Casimir bounds for a Heisenberg magnet on an infinite decorated chain of four sites per cell

Site i has spin sᵢ and spin vector Sᵢ (ħ = 1). H is the sum of h over all shifts of the site numbers by multiples of 4. Enclose the ground-state energy per cell, e₀, for
  (a) h = 2S₁·S₂ + 2S₁·S₄ + 3S₁·S₅ + S₂·S₄ + 2S₃·S₄, with spin 1/2 on sites 1 and 4; 5/2 on sites 2 and 3
  (b) h = S₁·S₂ + S₁·S₄ + 3S₁·S₅ + 2S₂·S₄ + 2S₃·S₄, with all spins 3/2
  (c) h = 3S₁·S₂ + S₁·S₄ + S₁·S₅ + S₂·S₄ + 3S₃·S₄, with all spins 1/2

Bounds are rounded outwards (lower ones down, upper ones up). Percentages come from the rounded numbers as printed.

(a) Giving each term its own lowest eigenvalue, e₀ ≥ −25/2. Larger blocks can do better, and the addition of angular momenta solves some of them. Translates of a term count as the same term.

If the spins of two groups of sites add up to p ≥ q, the scalar product of their spin vectors is at least −q(p + 1). Allowing stars (a site with some of its neighbours), write h as the sum of the left sides in
  (1/2)S₁·S₂ ≥ −(1/2)·(1/2)·(7/2) = −7/8
  S₃·S₄ ≥ −(1/2)·(7/2) = −7/4
  (3/2)S₅·(S₁ + S₆ + S₈ + S₉) ≥ −(3/2)·(1/2)·5 = −15/4
  (1/2)S₄·(S₂ + S₃) ≥ −(1/2)·(1/2)·6 = −3/2
  (1/2)S₄·(S₁ + S₂ + S₃) ≥ −(1/2)·(1/2)·(13/2) = −13/8
The shared terms add up: 1/2 + 3/2 = 2 for S₁·S₂; 1 + 1/2 + 1/2 = 2 for S₃·S₄; (3/2)·2 = 3 for S₁·S₅; 3/2 + 1/2 = 2 for S₁·S₄; 1/2 + 1/2 = 1 for S₂·S₄. So e₀ ≥ −19/2 = −9.5. Allowing fully connected groups gains nothing.

For an upper bound, take the state, repeated every eight sites, with
  S₂ and S₁ coupled to spin 2 down, with scalar product −7/4 and ⟨S₁ᶻ⟩ = 1/3, ⟨S₂ᶻ⟩ = −7/3
  S₃ and S₄ coupled to spin 2 down, with scalar product −7/4 and ⟨S₃ᶻ⟩ = −7/3, ⟨S₄ᶻ⟩ = 1/3
  S₆ and S₅ coupled to spin 2 up, with scalar product −7/4 and ⟨S₅ᶻ⟩ = −1/3, ⟨S₆ᶻ⟩ = 7/3
  S₇ and S₈ coupled to spin 2 up, with scalar product −7/4 and ⟨S₇ᶻ⟩ = 7/3, ⟨S₈ᶻ⟩ = −1/3
The moments follow from a rule: if spins p and q are coupled to total spin S with Sᶻ = S, the first has the mean z component [S(S+1) + p(p+1) − q(q+1)]/(2S + 2). A bond between separate factors of the state gives ⟨Sᵢᶻ⟩⟨Sⱼᶻ⟩. Two cells give e₀ ≤ [2·(−7/4) + 2·(1/3)·(1/3) + 3·(1/3)·(−1/3) + (−7/3)·(1/3) + 2·(−7/4) + 2·(−7/4) + 2·(−1/3)·(−1/3) + 3·(−1/3)·(1/3) + (7/3)·(−1/3) + 2·(−7/4)]/2 = −71/9 ≤ −7.8888.

Hence −9.5 ≤ e₀ ≤ −7.8888, a gap of 20% of the trial energy's depth below the spectrum's mean (at 0).

(b) Term by term, e₀ ≥ −135/4.

Allowing stars, write h as the sum of the left sides in
  (1/2)S₅·(S₁ + S₉) ≥ −(1/2)·(3/2)·4 = −3
  S₅·(S₁ + S₆ + S₈ + S₉) ≥ −(3/2)·7 = −21/2
  2S₄·(S₂ + S₃) ≥ −2·(3/2)·4 = −12
Here (1/2)·2 + 1·2 = 3 for S₁·S₅. So e₀ ≥ −51/2 = −25.5.

Over all pairs of a group with total spin S, Σ Sᵢ·Sⱼ = [S(S+1) − Σ sᵢ(sᵢ+1)]/2. Allowing fully connected groups, write h as the sum of the left sides in
  S₃·S₄ ≥ −(3/2)·(5/2) = −15/4
  (3/2)S₅·(S₁ + S₉) ≥ −(3/2)·(3/2)·4 = −9
  S₄·(S₂ + S₃) ≥ −(3/2)·4 = −6
  S₁·S₂ + S₁·S₄ + S₂·S₄ ≥ (3/4 − 3·(15/4))/2 = −21/4
Here 1 + 1 = 2 for S₃·S₄, S₂·S₄; (3/2)·2 = 3 for S₁·S₅. So e₀ ≥ −24.

For an upper bound, take the state, repeated every eight sites, with
  S₂ + S₃ (spin 3) and S₄ coupled to spin 3/2 down, with scalar product −6 and ⟨S₂ᶻ⟩ = ⟨S₃ᶻ⟩ = −6/5, ⟨S₄ᶻ⟩ = 9/10
  S₆ + S₇ (spin 3) and S₈ coupled to spin 3/2 up, with scalar product −6 and ⟨S₆ᶻ⟩ = ⟨S₇ᶻ⟩ = 6/5, ⟨S₈ᶻ⟩ = −9/10
  S₁ᶻ = 3/2, S₅ᶻ = −3/2
In a group of sites at its largest spin p, Sᵢ acts as sᵢ/p times the group's spin, and an inner bond gives sᵢsⱼ. Two cells give e₀ ≤ [(3/2)·(−6/5) + (3/2)·(9/10) + 3·(3/2)·(−3/2) + 2·(−3) + 2·(−3) + (−3/2)·(6/5) + (−3/2)·(−9/10) + 3·(−3/2)·(3/2) + 2·(−3) + 2·(−3)]/2 = −96/5 = −19.2.

Hence −24 ≤ e₀ ≤ −19.2, a gap of 25% of the trial energy's depth below the spectrum's mean (at 0).

(c) Term by term, e₀ ≥ −27/4.

Allowing stars, write h as the sum of the left sides in
  (5/2)S₁·S₂ ≥ −(5/2)·(1/2)·(3/2) = −15/8
  2S₃·S₄ ≥ −2·(1/2)·(3/2) = −3/2
  (1/2)S₅·(S₁ + S₆ + S₈ + S₉) ≥ −(1/2)·(1/2)·3 = −3/4
  (1/2)S₄·(S₂ + S₃) ≥ −(1/2)·(1/2)·2 = −1/2
  (1/2)S₄·(S₁ + S₂ + S₃) ≥ −(1/2)·(1/2)·(5/2) = −5/8
Here 5/2 + 1/2 = 3 for S₁·S₂; 2 + 1/2 + 1/2 = 3 for S₃·S₄; (1/2)·2 = 1 for S₁·S₅; 1/2 + 1/2 = 1 for S₁·S₄, S₂·S₄. So e₀ ≥ −21/4 = −5.25.

Allowing fully connected groups, write h as the sum of the left sides in
  (3/2)S₁·S₂ ≥ −(3/2)·(1/2)·(3/2) = −9/8
  3S₃·S₄ ≥ −3·(1/2)·(3/2) = −9/4
  (1/2)S₅·(S₁ + S₆ + S₉) ≥ −5/8
  S₁·S₂ + S₁·S₄ + S₂·S₄ ≥ (3/4 − 3·(3/4))/2 = −3/4
Here 3/2 + 1/2 + 1 = 3 for S₁·S₂; (1/2)·2 = 1 for S₁·S₅. So e₀ ≥ −19/4 = −4.75.

For an upper bound, take the state, repeated every four sites, with
  the singlets S₁·S₂ = S₃·S₄ = −3/4
This gives ⟨h⟩ = 3·(−3/4) + 3·(−3/4) = −9/2 = −4.5.

Hence −4.75 ≤ e₀ ≤ −4.5, a gap of 5.6% of the trial energy's depth below the spectrum's mean (at 0). A ring of 12 sites gives −4.531 (uncertified).